Weighted clusters for a compass-type model on the bilayer kagome lattice, K = (1, 1)

Spins 1/2 with Pauli matrices σ = (X, Y, Z) sit on the infinite bilayer kagome lattice. Its 2D cell has six sites (A1 to A6), and A2(0,−1) is A2 shifted by (0,−1) cells. Each cell's 15 bonds form two symmetry classes:
class 1, K₁ = 1: x-bonds A1–A2, A1–A2(0,−1), A1–A3, A1–A3(1,−1), A2–A3, A2–A3(1,0), A4–A5, A4–A5(0,−1), A4–A6, A4–A6(1,−1), A5–A6, A5–A6(1,0) (in a layer, making separate nets)
class 2, K₂ = 1: y-bonds A1–A4, A2–A5, A3–A6 (rungs, making dimers)
H = Σ K σᵞᵢσᵞⱼ counts each bond once. Here γ is the bond's own axis. Bound the ground-state energy per site, e.

Bounds are rounded outwards (lower ones down, upper ones up). Gaps and percentages come from the printed numbers.

Let k₁, k₂ be the means of ⟨σᵞσᵞ⟩ over each class. Then e = 2k₁ + 0.5 k₂. A site's half of its bonds splits by axis into anticommuting sums, with norms (2, 0.5) at A1. Their squares add, so e ≥ −√(2² + 0.5²) ≥ −2.0616.

Any state bounds e from above. These repeat a unit along the given cell vectors, perhaps with commuting or disjoint gates on top, so that interval arithmetic can evaluate them on the infinite lattice.
optimized unit | repeated by | e ≤
six unentangled spins | (1,0) (0,1) | −0.8333
six spins with 15 commuting gates exp(−iθSᶻSᶻ), one a bond, in local axes | (1,0) (0,1) | −0.875 + 10⁻⁶
two 12-site clusters | (2,−4) (1,0) | −0.8931
one 12-site cluster joined by four 3-site gates | (1,0) (1,−2) | −0.9040

For Anderson's cluster bound, spread one cell's total couplings, 12 for k₁ and 3 for k₂, over the matching terms in a cluster, to make an operator W. Averaged over its symmetry copies, ⟨W⟩ = 6e in the ground state, so e ≥ λ/6 for its lowest eigenvalue λ. The weights can be tuned, and other terms added with weights that cancel over equivalent places, since neither changes that average. These are six of 43 clusters tried with tuned weights, each the best trade-off of bound and simplicity in its size range, except V, picked as a weaker contrast:
I, a class-1 triangle with one of its nine neighbours: A1, A2, A3, A5
II, A1 with its five neighbours and one further site: A1, A2(0,−1), A3(1,−1), A2, A3, A4, A5(0,−1)
III, a class-1 triangle with six of its nine neighbours: A1, A2, A3, A4, A6, A1(−1,1), A3(1,−1), A2(−1,0), A2(0,−1)
IV, a class-1 triangle with seven of its nine neighbours: A1, A2, A3, A5, A4, A6, A1(−1,1), A3(1,−1), A2(−1,0), A2(0,−1)
V, a class-2 bond with its eight neighbours: A1, A4, A2, A3, A5, A6, A2(0,−1), A5(0,−1), A3(1,−1), A6(1,−1)
VI, a class-1 triangle with its nine neighbours: A1, A2, A3, A4, A5, A6, A1(0,1), A2(−1,0), A2(0,−1), A3(1,0), A1(−1,1), A3(1,−1)

The table has certified lower bounds on e, with the number of free weights in brackets. The gap is from a row's best bound to the best trial state's energy, relative to that energy's magnitude, 0.9040.
cluster | sites | bonds by class | equal weights | tuned weights | added pair terms | added four-site terms | gap | seconds
I | 4 | 3+1 | −1.1667 | −1.0276 (1) | −1.0276 (3) | none free | 14% | 0.1
II | 7 | 7+2 | −1.0793 | −0.9934 (7) | −0.9876 (42) | not run | 9.2% | 0.4
III | 9 | 10+2 | −1.0712 | −0.9831 (5) | −0.9769 (30) | not run | 8.1% | 0.8
IV | 10 | 12+3 | −1.0486 | −0.9736 (7) | −0.9736 (45) | not run | 7.7% | 0.8
V | 10 | 12+5 | −1.0120 | −0.9875 (2) | −0.9875 (9) | not run | 9.2% | 1
VI | 12 | 15+3 | −1.0572 | −0.9720 (3) | −0.9720 (12) | not run | 7.5% | 2
On VI, tuned weights close 56% of the gap from −1.0572 and added pair terms none. The 9 sites of III beat the 10 of V by 0.0106.

Number the sites of IV from 1 to 10. Each row's terms share its weight evenly.
for | terms | equal weight | mean in a ground state of that W | tuned weight
k₁ | 1–2, 2–3 | 2 | −0.297 | 2.179
k₁ | 1–3 | 1 | −0.297 | 1.204
k₁ | 1–8, 3–7 | 2 | 0.000 | 1.958
k₁ | 1–10, 3–9 | 2 | 0.000 | 1.958
k₁ | 4–5, 4–6 | 2 | −0.297 | 2.177
k₁ | 5–6 | 1 | −0.297 | 1.21
k₁ | 7–9, 8–10 | 2 | −1.000 | 1.314
k₂ | 1–5, 3–6 | 2 | −0.837 | 2.703
k₂ | 2–4 | 1 | −0.837 | 0.297
Equal weights let k₁ be −1.000 on 7–9 but 0.000 on the equivalent 1–8. Tuning gives these two terms the weights 0.66 and 0.98, and both means become −0.312 in a mixture of the tuned W's lowest states. With these rounded weights, interval Cholesky factorization proves W ≥ −5.8415, so e ≥ −0.9736.

The best lower bound is the table's entry for VI with tuned weights, whose certificate isn't printed. So −0.9720 ≤ e ≤ −0.9040, which is 0.0707 to 0.1387 below the unentangled state's −0.8333.
uncertified mean | optimum of cluster VI | best trial state | difference × coefficient in e
k₁ | −0.3114 | −0.3043 | 0.0142
k₂ | −0.6982 | −0.5909 | 0.0537
The last column adds up to 0.0679, which differs from cluster VI's gap of 0.0680 owing to rounding.

Retuning cluster IV, without added terms, at other values of K₂ gives these bounds, beside its uncertified means:
K₂ | e ≥ | k₁ | k₂
0.25 | −0.7346 | −0.33 | −0.57
0.5 | −0.8087 | −0.33 | −0.62
0.75 | −0.8886 | −0.32 | −0.66
1.25 | −1.0630 | −0.30 | −0.73
1.5 | −1.1563 | −0.29 | −0.76
2 | −1.3526 | −0.27 | −0.81
Used as a trial state at another K₂, the original ground state has energy e + (0.5 k₂)(K₂ − 1), which can't be below that row's bound. Since e ≤ −0.9040, K₂ = 2 gives k₂ ≥ (−1.3526 + 0.9040)/0.5 ≥ −0.898 and K₂ = 0.25 gives k₂ ≤ (−0.7346 + 0.9040)/(−0.375) ≤ −0.451.